Delsarte–Yudin bounds for 88 particles on the sphere S² with the harmonic contact repulsion max(0, 1 − r/0.8)²

N = 88 classical particles lie on the unit sphere in ℝ³, and r is the chord between two. The energy E sums max(0, 1 − r/0.8)² over all 3828 pairs, and E₀ is its minimum. Particles may coincide.

Bounds are rounded outwards (lower ones down, upper ones up). Gaps and the slack on the trial come from the printed bounds, and shares of the slack are rounded so that they add up.

Write max(0, 1 − r/0.8)² as f(t), with t = x·y = 1 − r²/2. The zonal polynomials of S² are P₁ = t, P₂ = (3t² − 1)/2, P₃ = (5t³ − 3t)/2, P₄ = (35t⁴ − 30t² + 3)/8, P₅ = (63t⁵ − 70t³ + 15t)/8, … By the addition theorem, each structure factor S_k = 1 + (1/44) Σ_pairs P_k(t) is a sum of squares. For h = Σ c_k P_k,
E = 3872 c₀ − 44 h(1) + Σ_pairs (f − h) + 44 Σ_(k≥1) c_k S_k,
so E₀ ≥ 3872 c₀ − 44 h(1) if h ≤ f and c₁, c₂, … ≥ 0. Numerically f = 0.0267 + 0.0749 P₁ + 0.109 P₂ + 0.125 P₃ + 0.122 P₄ + 0.104 P₅ + 0.0794 P₆ + 0.0547 P₇ + 0.0352 P₈ + … No coefficient with 1 ≤ k ≤ 20 is below −10⁻⁵.

Linear programs find h, and interval arithmetic proves h ≤ f. The dual optimum (uncertified) gives a particle w partners at each contact point t, and its first negative S_k shows the least degree worth trying next. Up to degree 4 nothing beats h = 0 noticeably.
degree | t (w) with w ≥ 0.01 | f(t) | lower bound | next S_k ≤ −0.002 (k ≤ 30) | seconds
5 | −0.778 (24.1), −0.013 (38.6), 0.753 (24.3) | 0, 0, 0.015 | 15.5 | S₆ = −26 | 0.1
7 | −0.863 (15.1), −0.35 (28.3), 0.321 (28.3), 0.836 (15.3) | 0, 0, 0, 0.081 | 54.8 | S₈ = −22 | 0.09
9 | −0.917 (9.2), −0.591 (18.7), −0.113 (22.3), 0.369 (19.1), 0.723 (11.8), 0.918 (5.9) | 0, 0, 0, 0, 0.005, 0.244 | 66.43 | S₁₀ = −6.0 | 0.1
12 | −1 (1.4), …, −0.127 (21), 0.344 (19.5), 0.721 (13), 0.925 (5.5) | 0, …, 0, 0, 0.004, 0.266 | 66.62 | S₁₃ = −20 | 0.2
30 | −0.972 (3), …, 0.52 (5.7), 0.72 (8.8), 0.815 (1.6), 0.919 (5.7) | 0, …, 0, 0.004, 0.057, 0.247 | 67.707 | – | 0.3

The best of 300 descents has, numerically, the point group T, 8 kinds of site and the Delaunay coordinations 5 (×12), 6 (×76), with t from −0.988 to 0.929. Its S_k start 0, 0, 2.5×10⁻⁵, 4.2×10⁻⁵, 0, 0.00028, 0.00079, 0.00017. Its verified energy gives 67.707 ≤ E₀ ≤ 68.072. Random positions average 102.08, so the correlation energy (the amount that the upper bound saves) is 34.01. Relative to the correlation energy, the gap is 155% at degree 5, 39% at 7, 4.8% at 9, 4.3% at 12 and 1.1% at 30.

A short certificate is exactly
h = 0.024243 + 0.06867 P₁ + 0.10016 P₂ + 0.11384 P₃ + 0.10858 P₄ + 0.08916 P₅ + 0.06226 P₆ + 0.03627 P₇ + 0.01612 P₈ + 0.00472 P₉,
with h ≤ f proved on 26 subintervals. It has h(1) = 0.624023 against f(1) = 1, so E₀ ≥ 66.41. Its slack on the trial is 1.66. From unrounded values, the S_k supply 0.2% of that. The table shares out the rest, assigning the trial's pairs to the nearest local minimum of f − h.
t | P₁, P₂, P₃, P₄, P₅, P₆, P₇, P₈, P₉ | f | h | pairs | share of slack
−0.917 | −0.917, 0.761, −0.552, 0.315, −0.078, −0.131, 0.29, −0.384, 0.408 | 0 | −0.000004 | 504 | 7.4%
−0.592 | −0.592, 0.026, 0.369, −0.402, 0.133, 0.191, −0.324, 0.192, 0.073 | 0 | −0.000006 | 684 | 3.7%
−0.113 | −0.113, −0.481, 0.166, 0.328, −0.199, −0.232, 0.22, 0.156, −0.229 | 0 | −0.000007 | 1068 | 14.5%
0.37 | 0.37, −0.295, −0.428, −0.056, 0.305, 0.254, −0.087, −0.283, −0.12 | 0 | −0.000009 | 804 | 26.4%
0.723 | 0.723, 0.284, −0.14, −0.39, −0.396, −0.199, 0.071, 0.271, 0.307 | 0.004846 | 0.004841 | 498 | 38.6%
0.918 | 0.918, 0.764, 0.557, 0.322, 0.086, −0.123, −0.284, −0.381, −0.408 | 0.243827 | 0.243826 | 270 | 9.2%

The same h gives E₀ ≥ 0.0121215N² − 0.3120115N for every N.
N | lower | upper
86 | 62.81 | 64.39
87 | 64.60 | 66.22
88 | 66.41 | 68.072
89 | 68.24 | 69.99
90 | 70.10 | 71.91